Four strictly correlated electrons in a row of two Gaussian dots

On a continuous line, the density ρ is a sum of normalized peaks, with weights 1.5 for exp(−x²) and 2.5 for exp(−0.5(x − 4)²). Pairs at distance d repel with w = exp(−d/4). V is the least mean repulsion of any plan, a joint distribution of the four positions with density ρ.

Bounds on the repulsion are rounded outwards (lower ones down, upper ones up), but the terms of a sum to the nearest. Gaps come from the printed numbers.

Let N(x) be the mean number to the left of x. For falling, convex w, Seidl's plan is optimal (Colombo, De Pascale and Di Marino): draw t uniformly from (0, 1), and put the electrons where N(x) = t, t + 1, t + 2 and t + 3. It keeps the count in every interval as steady as whole numbers allow. Here the electrons' territories meet at x = 0.30, 3.16 and 4.25.

To bound its energy, cut t into K equal slices. Since w is convex, a pair's mean repulsion in a slice is at least w at its mean distance (Jensen), and at most the chord of w there, drawn across all distances that the positions' ranges allow (w at the least, if they are unbounded). For K = 5, with the chords from unrounded positions:
t | ranges of the positions | mean positions | repulsion ≥ | ≤
0 to 0.2 | −∞ to −0.79, 0.30 to 0.59, 3.16 to 3.42, 4.25 to 4.47 | −1.14, 0.44, 3.29, 4.36 | 0.6737 + 0.3304 + 0.2528 + 0.4904 + 0.3753 + 0.7653 ≥ 2.887 | 3.054
0.2 to 0.4 | −0.79 to −0.44, 0.59 to 1.05, 3.42 to 3.64, 4.47 to 4.71 | −0.601, 0.794, 3.531, 4.584 | 0.7056 + 0.3559 + 0.2736 + 0.5045 + 0.3877 + 0.7685 ≥ 2.995 | 3.006
0.4 to 0.6 | −0.44 to −0.18, 1.05 to 2.25, 3.64 to 3.85, 4.71 to 4.99 | −0.31, 1.61, 3.75, 4.84 | 0.6188 + 0.3624 + 0.2760 + 0.5857 + 0.4460 + 0.7615 ≥ 3.050 | 3.081
0.6 to 0.8 | −0.18 to 0.06, 2.25 to 2.83, 3.85 to 4.05, 4.99 to 5.41 | −0.060, 2.578, 3.950, 5.183 | 0.5171 + 0.3670 + 0.2696 + 0.7096 + 0.5214 + 0.7347 ≥ 3.119 | 3.133
0.8 to 1 | 0.06 to 0.30, 2.83 to 3.16, 4.05 to 4.25, 5.41 to ∞ | 0.180, 3.001, 4.151, 5.858 | 0.4940 + 0.3706 + 0.2418 + 0.7501 + 0.4896 + 0.6526 ≥ 2.998 | 3.218

Averaging over the slices, with the last upper bound standing for V in gap/V:
K | V ≥ | V ≤ | gap/V | time
1 | 2.98 | 4.30 | 44% | 0.01 s
2 | 3.00 | 3.39 | 13% | 0.01 s
5 | 3.0098 | 3.0984 | 2.9% | 0.02 s
20 | 3.0124 | 3.0246 | 0.40% | 0.1 s
100 | 3.01281 | 3.01441 | 0.053% | 0.4 s
500 | 3.012859 | 3.013101 | 0.0080% | 2 s

The dual certificate is the Kantorovich potential u, whose slope at x is the leftward force from the other electrons when one is at x. With u(−∞) = 0, uncertified and from unrounded positions:
x | ρ | N(x) | the others | u′ | u
−1.5 | 0.089 | 0.025 | 0.3, 3.2, 4.3 | 0.29 | 1.19
−1 | 0.31 | 0.118 | 0.5, 3.3, 4.4 | 0.32 | 1.34
−0.5 | 0.66 | 0.360 | 0.9, 3.6, 4.7 | 0.33 | 1.51
0 | 0.85 | 0.750 | 2.7, 4.0, 5.3 | 0.29 | 1.66
0.5 | 0.66 | 1.141 | −0.9, 3.3, 4.4 | 0.04 | 1.75
1 | 0.32 | 1.385 | −0.5, 3.6, 4.7 | 0.06 | 1.78
1.5 | 0.13 | 1.490 | −0.3, 3.7, 4.8 | 0.09 | 1.81
2 | 0.15 | 1.553 | −0.2, 3.8, 4.9 | 0.14 | 1.87
2.5 | 0.33 | 1.667 | −0.1, 3.9, 5.1 | 0.18 | 1.95
3 | 0.61 | 1.897 | 0.2, 4.1, 5.7 | 0.19 | 2.04
3.5 | 0.88 | 2.271 | −0.6, 0.7, 4.5 | −0.02 | 2.07
4 | 1.0 | 2.750 | 0.0, 2.7, 5.3 | −0.09 | 2.04
4.5 | 0.88 | 3.229 | −0.7, 0.6, 3.5 | −0.36 | 1.93
5 | 0.60 | 3.603 | −0.2, 2.3, 3.9 | −0.38 | 1.74
5.5 | 0.32 | 3.833 | 0.1, 2.9, 4.1 | −0.37 | 1.55
6 | 0.13 | 3.943 | 0.2, 3.1, 4.2 | −0.34 | 1.38
6.5 | 0.044 | 3.984 | 0.3, 3.1, 4.2 | −0.30 | 1.22

Moving the peaks, with their shapes fixed (K = 200):
centres | V ≥ | V ≤
0, 2 | 3.84438 | 3.84521
0, 3 | 3.38917 | 3.38994
0, 6 | 2.48839 | 2.48906
0, 8 | 2.17023 | 2.17093